Stability against breakup of charges (−3, −2, +1, +4) of masses (10, 2, 1.5, 1) in a plane

Four point charges move in a continuous plane, with H = Σ pᵢ²/2mᵢ + Σᵢ<ⱼ qᵢqⱼ/rᵢⱼ and ħ = 1. Particles 1 to 4 have charges −3, −2, +1, +4 and masses 10, 2, 1.5, 1. E is the bottom of the spectrum, at zero total momentum. Labels such as 13 name groups of particles. Is there a bound state, and by how much?

All bounds are rounded outwards (lower ones down, upper ones up). Percentages come from the printed numbers and, except the first trial function's, are rounded down.

By the HVZ theorem the continuum starts at the lowest breakup into two fragments. A trial energy proves binding only against lower bounds on those. A fragment with no attraction counts as 0, and a pair with attraction −g/r and ν = 1/mᵢ + 1/mⱼ has −2g²/ν. Triples are bounded below by a verified local energy (Barta) or by their pairs. Upper bounds come from Gaussians or from their own breakups. Rounded outwards:
13: g = 3, ν = 23/30, energy [−23.479, −23.478]
14: g = 12, ν = 1.1, energy [−261.819, −261.818]
23: g = 2, ν = 7/6, energy [−6.858, −6.857]
24: g = 8, ν = 1.5, energy [−85.334, −85.333]
123: [−23.519, −23.478], not shown to be below its pair 13
124: [−280.139, −278.778], at least 6.4% below its pair 14
134: [−262.242, −261.818], not shown to be below its pair 14
234: [−85.458, −85.333], not shown to be below its pair 24

The breakups are:
fragments | their charges | energy
124 + 3 | −1, +1 | [−280.139, −278.778]
14 + 23 | +1, −1 | [−268.677, −268.675]
134 + 2 | +2, −2 | [−262.242, −261.818]
13 + 24 | −2, +2 | [−108.813, −108.811]
234 + 1 | +3, −3 | [−85.458, −85.333]
123 + 4 | −4, +4 | [−23.519, −23.478]
12 + 34 | −5, +5 | 0
The lowest is 124 + 3. If the lowest breakup has oppositely charged fragments, their 1/r tail binds them. Here every breakup is of that type. So the system is bound whatever a trial function gives.

A first trial function is exp(−Σ aᵢⱼrᵢⱼ²), with a₁₃ = 1.3, a₁₄ = 190, a₂₃ = 4.1, a₂₄ = 1.8 and the rest zero. Its kinetic energy is Σaν ≈ (1.3 × 23/30 + 190 × 1.1 + 4.1 × 7/6 + 1.8 × 1.5) ≈ 217.5. Each ⟨1/r⟩ is √(2π/Ω), where Ω is the pair's resistance in a network of conductances aᵢⱼ: Ω₁₂ = 0.3610, Ω₁₃ = 0.3933, Ω₁₄ = 0.005246, Ω₂₃ = 0.2061, Ω₂₄ = 0.3595, Ω₃₄ = 0.3934. The potential energy is 6 × 4.172 − 3 × 3.997 − 12 × 34.61 − 2 × 5.521 − 8 × 4.181 + 4 × 3.996 ≈ −430.8. The total, about −213.3, is 24% short of −280.139.

Sums of such Gaussians, with every aᵢⱼ locally optimized as a random search adds terms, under a growing cap on their widths, give in ball arithmetic the upper bounds U. Margins are relative, and rounded down.
Gaussians | U | margin below −280.139 | below −278.778 (no proof) | seconds
1 | −216.3 | −22.8% | −22.5% | 0.02
3 | −268.9 | −4.02% | −3.55% | 0.08
8 | −278.8 | −0.478% | 0.00789% | 0.2
20 | −281.189 | 0.374% | 0.864% | 0.7
60 | −281.954 | 0.647% | 1.13% | 2.1
200 | −282.050 | 0.682% | 1.17% | 8.9

U first passes −280.139 with 20 Gaussians. The system is bound, by at least 1.91. A separate splitting of H into triples gives E ≥ −288.97, so the binding energy is at most 10.2.

In the last trial state (⟨1/r⟩ is rounded so as to raise the energy, and ⟨r⟩ is uncertified):
pairs | qᵢqⱼ | ⟨1/r⟩ | ⟨r⟩ | ⟨r⟩ of the pair alone
12 | +6 | 11.379 | 0.143 | –
13 | −3 | 5.4005 | 0.349 | 0.128
14 | −12 | 42.849 | 0.0470 | 0.0458
23 | −2 | 5.8147 | 0.346 | 0.292
24 | −8 | 13.807 | 0.143 | 0.0938
34 | +4 | 5.0281 | 0.353 | –